Two-electron density-matrix bounds for isocyanosilylene (HSiNC), (6e, 6o)

The model geometry is planar Cs, with these bond lengths in Å: Si–N 1.77; C–N 1.18; Si–H 1.44. Angles: Si–N–C 180°, H–Si–N 99°. H is the Coulomb Hamiltonian of 6 electrons in the 6 natural orbitals of a ¹A′ CASSCF/def2-SVP solution, with 11 inner orbitals (10 a′, 1 a″) kept full. This finite model is defined by its integrals in double precision, and its lower bounds say nothing about the continuum.

Orbitals (Cs labels; main atomic weights; outer means beyond the valence shells):
1 (a′): on C; C 2s 63%, C 2p 35%
2 (a″): π(C–N); N 2p 68%, C 2p 27%
3 (a′): in-plane π(C–N); N 2p 65%, C 2p 33%
4 (a″): π*(C–N); C 2p 71%, N 2p 28%
5 (a′): in-plane π*(C–N); C 2p 65%, N 2p 33%
6 (a″): outer N p

The determinant Φ with occupations |222000⟩ lies at −381.6030 hartree. E is H's lowest singlet eigenvalue, in millihartree (mEh) from there, and −E will be called the correlation energy. How closely does each positivity condition bound E, and what does it forbid?

Energy bounds are rounded outwards (lower ones down, upper ones up). The gaps and percentages that follow come from the printed numbers, and are rounded down where marked ≥.

⟨H⟩ is linear in the one- and two-electron density matrices (the moments), so its minimum under conditions that every state obeys is a lower bound, here certified in interval arithmetic. The minimizing moments are called the optimum. With annihilators a, occupations n = a†a and their total N, ⟨B†B⟩ ≥ 0 for any linear combination B of monomials aa (D), a†a† (Q) or a†a (G). For aaa (T1) or a†aa (T2), the three-electron terms cancel in ⟨B†B + BB†⟩ ≥ 0. The moments are spin-invariant, and obey the sum rules ⟨X(N − 6)⟩ = ⟨XS_z⟩ = 0 for X = 1 or a†a. So the 6 electrons form 6 singlet and 9 triplet pairs, as do the 6 holes. The 201 distinct moments fill blocks of these sizes.
operators | A′ | A″
D, Q, spin 0 | 12 | 9
D, Q, spin 1 | 6 | 9
G, spin 0 | 18 | 18
G, spin 1 | 18 | 18
T1, spin 1/2 | 35 | 35
T1, spin 3/2 | 10 | 10
T2, spin 1/2 | 108 | 108
T2, spin 3/2 | 45 | 45

H couples Φ by V = 209 mEh to a function with occupations |211110⟩ that lies Δ = 1221 above it, so those two alone reach about Δ/2 − √(V² + Δ²/4) = −35. Full CI (92 ¹A′ functions) gives a state Ψ with the leading weights |222000⟩ 0.939, |211110⟩ 0.019, |220020⟩ 0.014, |022200⟩ 0.0090, |202200⟩ 0.0089, |022020⟩ 0.0030 and occupations 1.969, 1.957, 1.949, 0.061, 0.058, 0.005. Ψ proves E ≤ −80.449 and is numerically exact, so a lower bound's gap to that is its own slack. Among cheaper upper bounds, CISD (30 functions) gives −75.8, CISDT (62 functions) gives −78.4 and CISDTQ (87 functions) gives −80.439.

In the ladder, Pauli caps each spin orbital at one electron. An eigenvalue is the least value of a condition's mean square over B with coefficients of norm 1, and the last column has those below −10⁻⁵ of the next two conditions, at each optimum.
conditions | E ≥ | gap | gap over −E | seconds | eigenvalues
D | −1747 | 1666.551 | 2072% | 0.06 | Q −2.0, G −6.0
D+Pauli | −1447 | 1366.551 | 1699% | 0.03 | Q −1.0, G −3.1
DQ | −260.0 | 179.551 | 223% | 0.05 | G −0.47, T1 −0.21
DG | −95.34 | 14.891 | 19% | 0.07 | Q −0.042, T1 −0.042
DQG | −85.65 | 5.201 | 6.5% | 0.09 | T1 −0.0069, T2 −0.011
DQG+T1 | −82.83 | 2.381 | 3.0% | 0.2 | T2 −0.0015
DQG+T2 | −80.668 | 0.219 | 0.27% | 0.7 | –
DQG+T1+T2 | −80.668 | 0.219 | 0.27% | 0.8 | –

D alone lets orbital 1 [on C] hold 3.00 electrons, and Pauli closes 18% of the D gap.

The D+Pauli optimum violates Q, for example on orbital 1 [on C]. For B = a†₁↑a†₁↓, B†B = (1−n₁↑)(1−n₁↓) = 1 − n₁↑ − n₁↓ + n₁↑n₁↓ has the mean 0.015 in Ψ, but −0.998 in that optimum. In all, Q closes 87% of the D+Pauli gap. Imposing this inequality alone gives E ≥ −1165, or 24% of the gain from Q.

The DQ optimum violates G, for example on orbitals 2 [π(C–N)], 3 [in-plane π(C–N)], 4 [π*(C–N)] and 5 [in-plane π*(C–N)]. Take B₁ = a†₅↓a₃↓, B₂ = a†₄↑a₂↑ and B₃ = a†₃↑a₅↑.
rounded mean of | Ψ | DQ
B₁†B₁ = n₃↓(1−n₅↓) = n₃↓ − n₃↓n₅↓ | 0.971 | 0.903
B₂†B₂ = n₂↑(1−n₄↑) = n₂↑ − n₂↑n₄↑ | 0.968 | 0.877
B₃†B₃ = (1−n₃↑)n₅↑ = n₅↑ − n₃↑n₅↑ | 0.025 | 0.097
B₁†B₂ = a†₃↓a₅↓a†₄↑a₂↑ = −a†₃↓a†₄↑a₅↓a₂↑ | −0.013 | −0.004
B₁†B₃ = a†₃↓a₅↓a†₃↑a₅↑ = a†₃↑a†₃↓a₅↓a₅↑ | −0.119 | −0.299
B₂†B₃ = a†₂↑a₄↑a†₃↑a₅↑ = a†₂↑a†₃↑a₅↑a₄↑ | 0.056 | 0.287
For B = B₁ − B₂ + 3B₃, the last column gives ⟨B†B⟩ = 0.903 + 0.877 + 9×0.097 + 2×0.004 − 6×0.299 − 6×0.287 = −0.855, against 1.140 in Ψ. In all, G closes 97% of the DQ gap. Imposing this 3×3 block alone gives E ≥ −233.1, or 15% of the gain from G. All of G on these 4 orbitals gives E ≥ −142.1, or 68% of that gain.

The DG optimum violates Q, for example on orbitals 3 [in-plane π(C–N)] and 5 [in-plane π*(C–N)]. Take B₁ = a†₅↑a†₅↓ and B₂ = a†₃↑a†₃↓.
rounded mean of | Ψ | DG
B₁†B₁ = (1−n₅↑)(1−n₅↓) = 1 − n₅↑ − n₅↓ + n₅↑n₅↓ | 0.961 | 0.956
B₂†B₂ = (1−n₃↑)(1−n₃↓) = 1 − n₃↑ − n₃↓ + n₃↑n₃↓ | 0.016 | 0.011
B₁†B₂ = a₅↓a₅↑a†₃↑a†₃↓ = a†₃↑a†₃↓a₅↓a₅↑ | −0.119 | −0.146
In the last column the cross term's size exceeds the Cauchy–Schwarz limit √(0.956×0.011) = 0.103. For B = B₁ + 5B₂, ⟨B†B⟩ = 0.956 + 25×0.011 − 10×0.146 = −0.229, against 0.171 in Ψ. In all, Q closes 65% of the DG gap. Imposing this 2×2 block alone gives E ≥ −95.06, or 2.9% of the gain from Q. All of Q on these 2 orbitals gives E ≥ −95.06, or 2.9% of that gain.

The DQG optimum violates T1, for example on orbitals 1 [on C], 3 [in-plane π(C–N)] and 5 [in-plane π*(C–N)]. Take B₁ = a₅↑a₁↓a₁↑ and B₂ = a₅↑a₃↓a₃↑ (braces are anticommutators).
rounded mean of | Ψ | DQG
{B₁†, B₁} = n₁↑n₁↓n₅↑ + (1−n₁↑)(1−n₁↓)(1−n₅↑) = 1 − n₁↑ − n₁↓ − n₅↑ + n₁↑n₁↓ + n₁↑n₅↑ + n₁↓n₅↑ | 0.0369 | 0.0311
{B₂†, B₂} = n₃↑n₃↓n₅↑ + (1−n₃↑)(1−n₃↓)(1−n₅↑) | 0.0036 | 0.0004
{B₁†, B₂} = [n₅↑ + (1−n₅↑)]a†₁↑a†₁↓a₃↓a₃↑ = a†₁↑a†₁↓a₃↓a₃↑ | 0.0073 | 0.0097
In the last column the cross term's size exceeds the Cauchy–Schwarz limit √(0.0311×0.0004) = 0.0035. For B = B₁ − 3B₂, ⟨B†B + BB†⟩ = 0.0311 + 9×0.0004 − 6×0.0097 = −0.0235, against 0.0255 in Ψ. In all, T1 closes 54% of the DQG gap. Imposing this 2×2 block alone gives E ≥ −85.52, or 4.6% of the gain from T1. All of T1 on these 3 orbitals gives E ≥ −85.10, or 20% of that gain.

The DQG optimum violates T2, for example on orbitals 2 [π(C–N)], 3 [in-plane π(C–N)] and 5 [in-plane π*(C–N)]. Take B₁ = a†₂↓a₃↑a₂↑ and B₂ = a†₅↓a₅↑a₃↑.
rounded mean of | Ψ | DQG
{B₁†, B₁} = n₂↑(1−n₂↓)n₃↑ + (1−n₂↑)n₂↓(1−n₃↑) = n₂↓ − n₂↑n₂↓ + n₂↑n₃↑ − n₂↓n₃↑ | 0.0070 | 0.0043
{B₂†, B₂} = n₃↑n₅↑(1−n₅↓) + (1−n₃↑)(1−n₅↑)n₅↓ | 0.0008 | −0.0007
{B₁†, B₂} = −[n₃↑ + (1−n₃↑)]a†₂↑a†₅↓a₅↑a₂↓ = −a†₂↑a†₅↓a₅↑a₂↓ | −0.0023 | −0.0042
The last column's −0.0007 for B₂ is already impossible, and the cross term makes it worse. For B = B₁ + B₂, ⟨B†B + BB†⟩ = 0.0043 − 0.0007 − 2×0.0042 = −0.0048, against 0.0032 in Ψ. In all, T2 closes 96% of the DQG gap. Imposing this 2×2 block alone gives E ≥ −85.40, or 5.0% of the gain from T2. All of T2 on these 3 orbitals gives E ≥ −85.35, or 6.0% of that gain.

T2 closes 91% of the DQG+T1 gap. Its eigenvalue −0.0015 at that optimum belongs to B = 0.46 a†₅↓a₅↑a₂↓ + 0.32 n₂↓a₂↑ − 0.30 n₅↓a₂↑ − 0.22 a†₄↓a₅↓a₅↑ − 0.21 a†₆↓a₅↓a₅↑ + …

The optima's moments, here and above, are uncertified. In this selection, n with no arrow counts both spins, and S is an orbital's spin.
rounded mean of | Ψ | DQG+T1+T2 | DQG+T1 | DQG | DQ
n₁ | 1.969 | 1.969 | 1.968 | 1.963 | 1.946
n₂ | 1.957 | 1.957 | 1.953 | 1.954 | 1.798
n₃ | 1.949 | 1.948 | 1.945 | 1.943 | 1.807
n₄ | 0.061 | 0.062 | 0.066 | 0.069 | 0.230
n₅ | 0.058 | 0.058 | 0.062 | 0.063 | 0.193
n₆ | 0.005 | 0.005 | 0.006 | 0.007 | 0.026
a†₅↑a†₅↓a₃↓a₃↑ | −0.119 | −0.120 | −0.124 | −0.128 | −0.299
a†₄↑a†₄↓a₂↓a₂↑ | −0.094 | −0.095 | −0.099 | −0.101 | −0.273
a†₄↑a†₄↓a₁↓a₁↑ | −0.094 | −0.094 | −0.094 | −0.092 | −0.125
S₃·S₅ | −0.014 | −0.013 | −0.015 | −0.013 | −0.002
S₂·S₄ | −0.013 | −0.013 | −0.014 | −0.012 | −0.008

So −80.668 ≤ E ≤ −80.449. CISD provably holds at least 75.8/85.65 ≥ 88.4% of the correlation energy by DQG, and 75.8/80.668 ≥ 93.9% by DQG+T1+T2.